Delsarte–Yudin bounds for 14 axes on ℝP² with the soft-core repulsion 1/(1 + (r/0.6)³)

N = 14 undirected axes in ℝ³ act as classical particles. Two at an angle θ have the distance r = sin θ. The energy E sums 1/(1 + (r/0.6)³) over all 91 pairs, and E₀ is its minimum. Particles may coincide.

Bounds, including those on the energy's second difference in N, are rounded outwards (lower ones down, upper ones up). Gaps and the slack on the trial come from the printed bounds, and shares of the slack are rounded so that they add up.

Write 1/(1 + (r/0.6)³) as f(t), with t = cos²θ. The zonal polynomials of ℝP² are P₁ = (3t − 1)/2, P₂ = (35t² − 30t + 3)/8, P₃ = (231t³ − 315t² + 105t − 5)/16, P₄ = (6435t⁴ − 12012t³ + 6930t² − 1260t + 35)/128, P₅ = (46189t⁵ − 109395t⁴ + 90090t³ − 30030t² + 3465t − 63)/256, … By the addition theorem, each structure factor S_k = 1 + (1/7) Σ_pairs P_k(t) is a sum of squares. For h = Σ c_k P_k,
E = 98 c₀ − 7 h(1) + Σ_pairs (f − h) + 7 Σ_(k≥1) c_k S_k,
so E₀ ≥ 98 c₀ − 7 h(1) if h ≤ f and c₁, c₂, … ≥ 0. Numerically f = 0.350 + 0.467 P₁ + 0.195 P₂ + 0.0366 P₃ − 0.0125 P₄ − 0.0164 P₅ − 0.0100 P₆ + … The negative P₄ term rules out h = f.

Linear programs find h, and interval arithmetic proves h ≤ f. The dual optimum (uncertified) gives a particle w partners at each contact point t, and its first negative S_k shows the least degree worth trying next.
degree | t (w) with w ≥ 0.01 | f(t) | lower bound | next S_k ≤ −0.002 (k ≤ 30) | seconds
1 | 0.282 (13) | 0.262 | 23.84 | S₂ = −3.4 | 0.06
2 | 0 (5.5), 0.491 (7.5) | 0.178, 0.373 | 26.374 | S₃ = −1.7 | 0.04
3 | 0.037 (6.1), 0.48 (6.6), 1 (0.27) | 0.186, 0.365, 1 | 26.7620 | S₆ = −1.5 | 0.05
6 | 0 (3.7), 0.092 (2.2), 0.465 (6.8), 1 (0.32) | 0.178, 0.2, 0.356, 1 | 26.7683 | S₉ = −0.089 | 0.06
9 | 0.001 (3.8), 0.096 (2.1), 0.466 (6.7), 1 (0.32) | 0.178, 0.201, 0.356, 1 | 26.7684 | – | 0.07

The best of 300 descents has, numerically, the point group D2h, 6 kinds of site (4 + 2 + 2 + 2 + 2 + 2) and the Delaunay coordinations 5 (×6), 6 (×8), with t from 0.001 to 0.677. Its S_k start 0.00023, 0.0011, 0.011, 1.2, 2.5, 0.46. Its verified energy gives 26.7684 ≤ E₀ ≤ 26.8602. Random positions average 31.876, so the correlation energy (the amount that the upper bound saves) is 5.016. Relative to the correlation energy, the gap is 60% at degree 1, 9.7% at 2, 2.0% at 3, 1.8% at 6 and 1.8% at 9.

A short certificate is exactly
h = 0.34449 + 0.4455 P₁ + 0.1766 P₂ + 0.0334 P₃,
with h ≤ f proved on 21 subintervals. It has h(1) = 0.99999 against f(1) = 1, so E₀ ≥ 26.760. Its slack on the trial is 0.100. From unrounded values, the S_k supply 4.6% of that, including S₃ (2.5%). The table shares out the rest, assigning the trial's pairs to the nearest local minimum of f − h.
t | P₁, P₂, P₃ | f | h | pairs | share of slack
0.036 | −0.446, 0.246, −0.101 | 0.18581 | 0.18581 | 52 | 12.7%
0.48 | 0.22, −0.417, −0.102 | 0.36550 | 0.36546 | 39 | 82.7%
1 | 1, 1, 1 | 1.00000 | 0.99999 | 0 | 0%

The same h gives E₀ ≥ 0.172245N² − 0.499995N for every N.
N | lower | upper
12 | 18.8033 | 18.8533
13 | 22.6094 | 22.6841
14 | 26.760 | 26.8602
15 | 31.255 | 31.389
16 | 36.094 | 36.256
With the best bounds for 14, this puts E₀(15) − 2E₀(14) + E₀(13) between 0.14 and 0.54.